Charge transfer with four strictly correlated electrons on 8 sites of a triangular lattice

A finite lattice model has four electrons, at most one per site. Along two unit vectors at 60°, the sites are A (1,0), B (1,1), C (1,2), D (2,2), E (0,3), F (1,3), G (2,3), H (0,4):

  A
   B
    C D
   E F G
    H

The Coulomb pair energy 120/r is rounded to w = 120, 69, 60, 45, 40, 33 at squared distances r² = 1, 3, 4, 7, 9, 13. For 0 ≤ x ≤ 0.8 the mean occupations are ρ = A 1 − x, B 0.8 − x, C 0.5, D 0.7, E 0.1 + x, F 0.3, G 0.5, H 0.1 + x. A plan is a mixture of configurations (lists of occupied sites) with these means, and V(x) is the least mean repulsion of any plan.

The pair energies are
    B   C   D   E   F   G   H
A 120  60  45  45  40  33  33
B     120  69  69  60  45  45
C         120 120 120  69  69
D              69 120 120  60
E                 120  60 120
F                     120 120
G                          69

Lower bounds. For a potential u on the sites, let c be the least of repulsion minus summed u over the 70 configurations. Averaging over a plan gives V(x) ≥ c + Σ u_i ρ_i(x), a line of slope u_E + u_H − u_A − u_B. Each u below is optimal at the stated x, and a configuration that attains c is in brackets.
1. At x = 0, u = (45, 114, 129, 114, 45, 82, 60, 0) has c = 447 − 348 = 99 (ABCG) and Σuρ = 339.6 − 114x, so V ≥ 438.6 − 114x.
2. At x = 0.8, u = (0, 56, 191, 182, 191, 242, 131, 170) has c = 439 − 615 = −176 (ADEF) and Σuρ = 441.9 + 305x, so V ≥ 265.9 + 305x.
3. Lines 1 and 2 cross at x ≈ 0.41, where u = (0, 68, 194, 174, 171, 195, 120, 120) has c = 387 − 488 = −101 (ACDH) and Σuρ = 420.8 + 223x, so V ≥ 319.8 + 223x.
4. Lines 1 and 3 cross at x ≈ 0.35, where u = (1, 69, 93, 70, 54, 91, 16, 0) has c = 417 − 194 = 223 (ABDE) and Σuρ = 192.4 − 16x, so V ≥ 415.4 − 16x.
5. Lines 2 and 3 cross at x ≈ 0.66, where u = (0, 60, 186, 177, 177, 219, 126, 152) has c = 439 − 573 = −134 (ADEF) and Σuρ = 426.5 + 269x, so V ≥ 292.5 + 269x.
6. Lines 1 and 4 cross at x ≈ 0.24, where u = (30, 114, 153, 114, 54, 106, 60, 0) has c = 447 − 357 = 90 (ABCG) and Σuρ = 344.7 − 90x, so V ≥ 434.7 − 90x.
7. Lines 3 and 5 cross at x ≈ 0.59, where u = (0, 68, 194, 174, 174, 198, 123, 123) has c = 333 − 440 = −107 (ACGH) and Σuρ = 423.8 + 229x, so V ≥ 316.8 + 229x.
8. Lines 2 and 5 cross at x ≈ 0.74, where u = (0, 56, 186, 177, 177, 223, 126, 156) has c = 439 − 577 = −138 (ADEF) and Σuρ = 424.9 + 277x, so V ≥ 286.9 + 277x.
9. Lines 1 and 6 cross at x ≈ 0.16, where u = (45, 114, 138, 114, 54, 91, 60, 0) has c = 447 − 357 = 90 (ABCG) and Σuρ = 347.7 − 105x, so V ≥ 437.7 − 105x.
10. Lines 4 and 6 cross at x ≈ 0.26, where u = (1, 85, 109, 70, 54, 91, 16, 0) has c = 417 − 210 = 207 (ABDE) and Σuρ = 213.2 − 32x, so V ≥ 420.2 − 32x.
11. Lines 5 and 7 cross at x ≈ 0.61, where u = (0, 60, 183, 174, 174, 216, 126, 149) has c = 333 − 458 = −125 (ACGH) and Σuρ = 421.4 + 263x, so V ≥ 296.4 + 263x.

Upper bounds. At both ends, and wherever the highest line changes, a plan attains it:
x = 0: 0.3 ABCG + 0.3 ABDF + 0.1 ABDE + 0.1 ABDG + 0.1 ACDG + 0.1 ACDH costs 0.3·447 + 0.3·454 + 0.1·417 + 0.1·432 + 0.1·447 + 0.1·387 = 438.6.
Lines 1 and 9, x = 0.9/9 = 0.1: 0.3 ABDF + 0.2 ABCG + 0.1 ABDE + 0.1 ACDG + 0.1 ACDH + 0.1 ACGH + 0.1 BDEG costs 0.3·454 + 0.2·447 + 0.1·417 + 0.1·447 + 0.1·387 + 0.1·333 + 0.1·432 = 427.2.
Lines 9 and 6, x = 3/15 = 0.2: 0.3 ABDF + 0.2 ACDH + 0.2 BDEG + 0.1 ABCG + 0.1 ACEG + 0.1 ACGH costs 0.3·454 + 0.2·387 + 0.2·432 + 0.1·447 + 0.1·387 + 0.1·333 = 416.7.
Lines 6 and 10, x = 14.5/58 = 0.25: 0.3 ABDF + 0.2 ACDH + 0.2 BDEG + 0.15 ACEG + 0.1 ACGH + 0.05 BCGH costs 0.3·454 + 0.2·387 + 0.2·432 + 0.15·387 + 0.1·333 + 0.05·417 = 412.2.
Lines 10 and 4, x = 4.8/16 = 0.3: 0.2 ABDF + 0.2 ACDH + 0.2 ACGH + 0.2 BDEG + 0.1 ACEG + 0.1 BDEF costs 0.2·454 + 0.2·387 + 0.2·333 + 0.2·432 + 0.1·387 + 0.1·507 = 410.6.
Lines 4 and 3, x = 95.6/239 = 0.4: 0.3 ACGH + 0.2 ACDH + 0.2 BDEF + 0.2 BDEG + 0.1 ADEF costs 0.3·333 + 0.2·387 + 0.2·507 + 0.2·432 + 0.1·439 = 409.
Lines 3 and 7, x = 3/6 = 0.5: 0.3 ACGH + 0.2 ADEF + 0.1 BDEF + 0.1 BDEG + 0.1 BDEH + 0.1 CDEH + 0.1 CDGH costs 0.3·333 + 0.2·439 + 0.1·507 + 0.1·432 + 0.1·432 + 0.1·558 + 0.1·507 = 431.3.
Lines 7 and 11, x = 20.4/34 = 0.6: 0.3 ADEF + 0.2 BDEH + 0.2 CDGH + 0.2 CEGH + 0.1 ACGH costs 0.3·439 + 0.2·432 + 0.2·507 + 0.2·507 + 0.1·333 = 454.2.
Lines 11 and 5, x = 3.9/6 = 0.65: 0.3 CEGH + 0.25 ADEF + 0.2 CDGH + 0.1 ADEH + 0.1 BDEH + 0.05 BDFH costs 0.3·507 + 0.25·439 + 0.2·507 + 0.1·372 + 0.1·432 + 0.05·474 = 467.35.
Lines 5 and 8, x = 5.6/8 = 0.7: 0.3 CEGH + 0.2 ADEF + 0.1 ADEH + 0.1 BDFH + 0.1 CDEH + 0.1 CDGH + 0.1 DEGH costs 0.3·507 + 0.2·439 + 0.1·372 + 0.1·474 + 0.1·558 + 0.1·507 + 0.1·498 = 480.8.
Lines 8 and 2, x = 21/28 = 0.75: 0.3 CEGH + 0.2 CDEH + 0.2 DEGH + 0.15 ADEF + 0.1 ADFH + 0.05 BDFH costs 0.3·507 + 0.2·558 + 0.2·498 + 0.15·439 + 0.1·418 + 0.05·474 = 494.65.
x = 0.8: 0.3 CEGH + 0.2 CDEH + 0.2 DEGH + 0.1 ADEF + 0.1 ADFH + 0.1 DEFH costs 0.3·507 + 0.2·558 + 0.2·498 + 0.1·439 + 0.1·418 + 0.1·609 = 509.9.
Mixing neighbouring plans attains it in between, so V is exact throughout. Its greatest sag below its end-to-end chord is 65.25, and relative to that the largest gap was 31% with 2 lines, 17% with 3, 4.5% with 4, 2.7% with 5, 0.96% with 6 to 9 and 0.39% with 10.

At a kink two potentials are optimal, so their difference stops a combination of counts n from fluctuating:
x | slope | in every optimal plan
0.1 | −114 → −105 | n(CEF) = 1
0.2 | −105 → −90 | n(CF) − n(A) = 0
0.25 | −90 → −32 | 44n(EH) + 29n(F) + 15n(AB) = 59, and also n(EFH) = 1
0.3 | −32 → −16 | n(BC) = 1
0.4 | −16 → 223 | 16n(H) + 13n(E) − 3n(C) − 105n(AB) = −92, and also n(AB) = 1
0.5 | 223 → 229 | n(EFGH) = 2
0.6 | 229 → 263 | 26n(H) + 18n(F) + 3n(G) − 8n(B) − 11n(C) = 18, and also n(FH) = 1
0.65 | 263 → 269 | n(ABG) = 1
0.7 | 269 → 277 | n(FH) − n(B) = 1
0.75 | 277 → 305 | 14n(F) + 9n(EH) − 5n(AB) = 18, and also n(EFH) = 2
For any bias b between −16 and 223, V(x) − bx is least at x = 0.4.